Ground state of a quantum tree with six Dirichlet ends

The wires are AB, BD, DF, EG, EH, GI, JL, AO, AO, KO of length 1; BC, DE, GJ, HK, HO, JO, KO of length 2. On each, the Hamiltonian is −d²/dx². At an end marked O, ψ = 0. At the vertices A to L, ψ is continuous and its outgoing slopes add up to zero. Bound the lowest level λ₁.

Bounds are rounded outwards (lower ones down, upper ones up), and the tabulated energies are rounded up. Gaps come from the printed bounds.

The total length is 24, and cutting BC, DF, GI or JL would isolate a part from O, so rearrangement onto an interval with one free end gives λ₁ ≥ π²/2304 ≥ 0.00428.

The torsion function w solves −w″ = 1. Its vertex values, named after the vertices, obey Σ(own − neighbour's)/ℓ = Σℓ/2, summed over a vertex's wires, of lengths ℓ:

6A − 2B = 3
−2A + 5B − C − 2D = 4
−B + C = 2
−2B + 5D − E − 2F = 4
−D + 5E − 2G − 2H = 4
−2D + 2F = 1
−2E + 5G − 2I − J = 4
−2E + 4H − K = 5
−2G + 2I = 1
−G + 4J − 2L = 5
−H + 4K = 5
−2J + 2L = 1

So (A, B, C, D, E, F, G, H, I, J, K, L) = (170, 435, 535, 550, 530, 575, 584, 366, 609, 442, 154, 467)/50.

wire | ℓ | w, with x from the first end | maximum | ∫w | ∫w²
AB | 1 | 17/5 + 29x/5 − x²/2 | 87/10 at B | 92/15 | 40.0
BC | 2 | 87/10 + 2x − x²/2 | 107/10 at C | 301/15 | 202.0
BD | 1 | 87/10 + 14x/5 − x²/2 | 11 at D | 149/15 | 99.1
DE | 2 | 11 + 4x/5 − x²/2 | 283/25 at x = 4/5 | 334/15 | 248.0
DF | 1 | 11 + x − x²/2 | 23/2 at F | 34/3 | 128.5
EG | 1 | 53/5 + 79x/50 − x²/2 | 292/25 at G | 11.223 | 126.1
EH | 1 | 53/5 − 139x/50 − x²/2 | 53/5 at E | 9.043 | 82.7
GI | 1 | 292/25 + x − x²/2 | 12.18 at I | 12.013 | 144.3
GJ | 2 | 292/25 − 21x/50 − x²/2 | 292/25 at G | 21.187 | 225.8
HK | 2 | 183/25 − 28x/25 − x²/2 | 183/25 at H | 166/15 | 64.3
JL | 1 | 221/25 + x − x²/2 | 9.340 at L | 9.173 | 84.2
AO | 1 | 17/5 − 29x/10 − x²/2 | 17/5 at A | 1.783 | 4.1
AO | 1 | 17/5 − 29x/10 − x²/2 | 17/5 at A | 1.783 | 4.1
HO | 2 | 183/25 − 133x/50 − x²/2 | 183/25 at H | 7.987 | 40.9
JO | 2 | 221/25 − 171x/50 − x²/2 | 221/25 at J | 9.507 | 58.3
KO | 2 | 77/25 − 27x/50 − x²/2 | 77/25 at K | 3.747 | 8.6
KO | 1 | 77/25 − 129x/50 − x²/2 | 77/25 at K | 1.623 | 3.4

For a positive function, the least value of −w″/w is a lower bound (Barta), so λ₁ ≥ 1/max w ≥ 0.08210. As a trial state, w gives λ₁ ≤ ∫w/∫w² ≈ 169.87/1564.4, at most 0.1086.

Grounding one more vertex (ψ = 0 there) gives a lowest level of at most λ₂. The new torsion function peaks at 11.44 for A, 9.860 for B, 11.15 for C, 8.409 for D, 43/6 for E, 9.841 for F, 319/38 for G, 8.984 for H, 37/4 for I, 9.899 for J, 11.51 for K and 10.52 for L. With E grounded it has A = 20/9, B = 31/6, C = 43/6, D = 46/9, F = 101/18, G = 16/5, H = 5/3, I = 37/10, J = 23/5, K = 5/3, L = 51/10 and peaks at C, so Barta gives λ₂ ≥ 0.139.

The energy of w is 169.87/1564.4 ≈ 0.1086, and its variance is 24/1564.4 − 0.1086² ≈ 0.00355. Temple's bound is 0.1086 − 0.00355/(0.139 − 0.1086), which leaves nothing. Each further step solves −v″ = w and replaces w by v. The table gives its energy and variance, and Temple's bound both with λ₂ ≥ 0.139 and with λ₂ ≥ 0.212, which an exact count of levels proves.

step | upper | variance | lower, with 0.139 | with 0.212 | smaller gap/upper | time so far
1 | 0.1086 | 0.00355 | no bound | 0.0742 | 32% | <1 ms
2 | 0.105673 | 3.7×10⁻⁵ | 0.10456 | 0.10532 | 0.33% | 2 ms
3 | 0.105605 | 1.11×10⁻⁶ | 0.105571 | 0.105594 | 0.010% | 5 ms
4 | 0.105601785 | 5.95×10⁻⁸ | 0.10560000 | 0.10560122 | 0.00054% | 7 ms